Valence bonds for a Heisenberg magnet on a graph of five sites and seven bonds

Site i has spin sᵢ and spin vector Sᵢ (ħ = 1). Enclose the lowest level E₀ of total spin 1/2, for
  (a) H = S₁·S₂ + S₁·S₃ + S₂·S₃ + S₂·S₄ + S₂·S₅ + S₃·S₄ + S₃·S₅, with all spins 1/2
  (b) H = 2S₁·S₂ + 2S₁·S₃ + S₂·S₃ + 2S₂·S₄ + 2S₂·S₅ + 2S₃·S₄ + 2S₃·S₅, with all spins 1/2
  (c) H = 3S₁·S₂ + 3S₁·S₃ + 2S₂·S₃ + 3S₂·S₄ + 3S₂·S₅ + 3S₃·S₄ + 3S₃·S₅, with all spins 1/2
  (d) H = 2S₁·S₂ + 2S₁·S₃ + 3S₂·S₃ + 2S₂·S₄ + 3S₂·S₅ + 2S₃·S₄ + 3S₃·S₅, with all spins 1/2

(a) Let (i j) be the singlet ↑ᵢ↓ⱼ − ↓ᵢ↑ⱼ, and let the unpaired spin point up. A basis is a = (1 2)(3 4), b = (2 3)(4 5), c = (1 2)(4 5), d = (1 4)(2 3), e = (2 5)(3 4). The operator Tᵢⱼ = ½ − 2Sᵢ·Sⱼ is 1 minus the swap, and crossed bonds reduce by (1 3)(2 4) = (1 2)(3 4) + (1 4)(2 3) and (1 3)↑₂ = (1 2)↑₃ + (2 3)↑₁. It turns a, b, c, d, e into
  T₁₂: 2a, −c, 2c, −a, −a
  T₁₃: a + d, b + c, b + c, a + d, −a − b − c − d
  T₂₃: −d, 2b, −b, 2d, −b
  T₂₄: a + d, b + e, −a − b − d − e, a + d, b + e
  T₂₅: −e, −e, a + b + c + d + e, a + b + c + d + e, 2e
  T₃₄: 2a, −e, −a, −a, 2e
  T₃₅: a + c, b + e, a + c, −a − b − c − e, b + e
Here H = 7/4 + K/2 with K = −T₁₂ − T₁₃ − T₂₃ − T₂₄ − T₂₅ − T₃₄ − T₃₅, and
  Ka = −7a − c − d + e
  Kb = −5b
  Kc = −5c
  Kd = −5d
  Ke = 2a + c + d − 6e

The characteristic polynomial is x⁵ + 28x⁴ + 310x³ + 1700x² + 4625x + 5000 = (x + 5)⁴(x + 8). The lowest root is −8. Hence E₀ = −9/4 = −2.25. The best single pairing, (2 5)(3 4), has −3/2, so resonance supplies about 33% of E₀. An eigenvector is −2a − c − d + e.

(b) Here H = 13/4 + K/2 with K = −2T₁₂ − 2T₁₃ − T₂₃ − 2T₂₄ − 2T₂₅ − 2T₃₄ − 2T₃₅, and
  Ka = −14a − 2c − 3d + 2e
  Kb = −8b
  Kc = −b − 10c
  Kd = −8d
  Ke = 4a − b + 2c + 2d − 12e

The characteristic polynomial is x⁵ + 52x⁴ + 1060x³ + 10624x² + 52480x + 102400 = (x + 8)²(x + 10)²(x + 16). The lowest root is −16. Hence E₀ = −19/4 = −4.75. The best single pairing, (2 5)(3 4), has −3, so resonance supplies about 37% of E₀. An eigenvector is −2a − c − d + e.

(c) Here H = 5 + K/2 with K = −3T₁₂ − 3T₁₃ − 2T₂₃ − 3T₂₄ − 3T₂₅ − 3T₃₄ − 3T₃₅, and
  Ka = −21a − 3c − 4d + 3e
  Kb = −13b
  Kc = −b − 15c
  Kd = −13d
  Ke = 6a − b + 3c + 3d − 18e

The characteristic polynomial is x⁵ + 80x⁴ + 2518x³ + 39096x² + 300105x + 912600 = (x + 13)²(x + 15)²(x + 24). The lowest root is −24. Hence E₀ = −7. The best single pairing, (2 5)(3 4), has −9/2, so resonance supplies about 36% of E₀. An eigenvector is −2a − c − d + e.

(d) Here H = 17/4 + K/2 with K = −2T₁₂ − 2T₁₃ − 3T₂₃ − 2T₂₄ − 3T₂₅ − 2T₃₄ − 3T₃₅, and
  Ka = −15a − 3c − d + 3e
  Kb = −13b
  Kc = −2a − 12c − d − e
  Kd = −13d
  Ke = 4a + 2c + 2d − 15e

The characteristic polynomial is x⁵ + 68x⁴ + 1830x³ + 24388x² + 161057x + 421824 = (x + 13)³(x² + 29x + 192). The lowest root is −29/2 − √73/2 ≈ −18.7720. Hence E₀ = −3 − √73/4 ≈ −5.1360. The best single pairing, (1 2)(3 5), has −15/4, so resonance supplies about 27% of E₀.